Ground-state bootstrap of two coupled Kerr oscillators

Bosonic modes a and b have, with no cut-off on the number of quanta,
  H = a†²a² − 2a†a + 0.5b†²b² − (a†²b + b†a²).
Bound its lowest eigenvalue E₀ on both sides.

Bounds, including derived ones, are rounded outwards (lower ones down, upper ones up). Widths, growth factors and percentages come from the printed numbers, and keep two significant digits.

H conserves a†a + 2b†b. Means are taken in a ground state, averaged over all phase rotations that fix H and complex conjugation, so they are real. The equations of motion are
  [a, H] = 2a†a² − 2a†b − 2a
  [b, H] = b†b² − a²
Stationarity, ⟨[O, H]⟩ = 0, gives
  O = b†a²: 4⟨a†b†a³⟩ − ⟨b†²a²b⟩ + ⟨a†²a²⟩ − 4⟨a†b†ab⟩ − 2⟨b†a²⟩ − 2⟨b†b⟩ = 0
No operator lowers the ground energy, so ⟨O†[H, O]⟩ ≥ 0:
  O = a: −2⟨a†²a²⟩ + 2⟨b†a²⟩ + 2⟨a†a⟩ ≥ 0
  O = a†: 2⟨a†²a²⟩ − 2⟨b†a²⟩ + 2⟨a†a⟩ − 2 ≥ 0
  O = b: −⟨b†²b²⟩ + ⟨b†a²⟩ ≥ 0
  O = b†: ⟨b†²b²⟩ − ⟨b†a²⟩ + 2⟨b†b⟩ ≥ 0
  O = a†a: 4⟨b†a²⟩ ≥ 0
  O = a†b: 2⟨a†²b†a²b⟩ − ⟨a†b†²ab²⟩ + ⟨a†b†a³⟩ − 2⟨b†²a²b⟩ + 2⟨a†b†ab⟩ − ⟨b†²b²⟩ + ⟨b†a²⟩ − 2⟨b†b⟩ ≥ 0

For a short certificate, H equals −6 + Σ v†Gv, where the positive pivots of G's Gaussian elimination show that it is a sum of squares:
  v = (b†b, a†a, 1), G = [0.5, 0, −1.085; 0, 0.4, −1.2; −1.085, −1.2, 6], pivots ≈ 0.50, 0.40, 0.046
    v†Gv = 0.4a†²a² + 0.5b†²b² − 2a†a − 1.67b†b + 6
  v = (a², b), G = [0.6, −1; −1, 1.67], pivots ≈ 0.60, 0.0033
    v†Gv = 0.6a†²a² − (a†²b + b†a²) + 1.67b†b
So E₀ ≥ −6. With squares only, the optimum has ⟨(a†a + b†b − 5)(a†a + b†b − 6)⟩ = −0.14, which no whole number of quanta allows. Imposing the sign of such products, near the mean numbers that diagonalization gives for the Kerr modes and their total, closes 1.9% of its distance from the best upper bound found below.

By themselves, squares O†O with O above degree 2 add nothing, since their leading terms can't cancel. They count in the rows that impose both ⟨O†O⟩ ≥ 0 and ⟨O†[H, O]⟩ ≥ 0, which do not use the products. The table has the least and greatest ⟨H⟩ that the constraints allow, for all O up to a degree, from exactly checked semidefinite duals. The width between them is relative to 1.09, the best upper bound's gain over the best coherent state, whose energy is about −3.865.

constraints | free moments | lower | upper | width | seconds
squares only | 6 | −5.948 | none | — | 0.07
squares and such products | 6 | −5.929 | none | — | 0.1
both, degree 2 | 11 | −5.948 | −0.578 | 4.9 | 0.2
both, degree 3 | 19 | −5.082 | −2.310 | 2.5 | 0.3
both, degree 4 | 28 | −4.969 | −4.623 | 0.32 | 0.6
both, degree 5 | 38 | −4.95010561 | −4.933 | 0.016 | 1
both, degree 6 | 51 | −4.95010561 | −4.95010560 | 9.2×10⁻⁹ | 6

A trial state with 30 oscillator states a mode gives E₀ ≤ −4.95010560. With constraints left out at degree 5, and a looser tolerance that alone can cost up to 2×10⁻⁸, each bound's distance from the opposite end of the best interval, [−4.95010561, −4.95010560], grows by the factor in brackets:

restriction | lower | upper
O above degree 2 only annihilates | −5.948 (×1.0×10⁸) | −0.950 (×230)
O above degree 2 has at most one creation operator | −5.045 (×9.5×10⁶) | −1.786 (×180)
no O above degree 2 mixes modes | −5.115 (×1.6×10⁷) | −1.984 (×170)
⟨O†[H, O]⟩ ≥ 0 only to degree 4, stationarity kept | −4.95010562 (×2.0) | −4.875 (×4.4)
⟨O†O⟩ only to degree 4 | −4.95010561 (×1.0) | −4.922 (×1.6)

With ⟨H⟩ at most the trial state's energy, the constraints bound other means, beside uncertified values.

mean of | certified at degree 5 | an optimum with squares only
a†a | [2.67873, 2.67874] | 3.00
b†b | [2.16063, 2.16064] | 2.17
a†²a² | [6.13966, 6.13967] | 6.01
a†b†ab | [4.96636, 4.96637] | 6.50

The best coherent state, rounded to a = 1.5 and b = 1.3, gives E₀ ≤ −3.859. On the Fock states |1, 3⟩, |3, 2⟩, |5, 1⟩, |7, 0⟩,
  H = [1, −3√2, 0, 0; −3√2, 1, −2√10, 0; 0, −2√10, 10, −√42; 0, 0, −√42, 28],
and the vector (0.71, 1, 0.46, 0.09) gives E₀ ≤ −4.95002. The ratio ⟨a†²a²⟩/⟨a†a⟩² is in [0.8556, 0.8557], so the number distribution is narrower than Poisson's. The covariance of a†a and b†b is negative, in [−0.82144, −0.82137].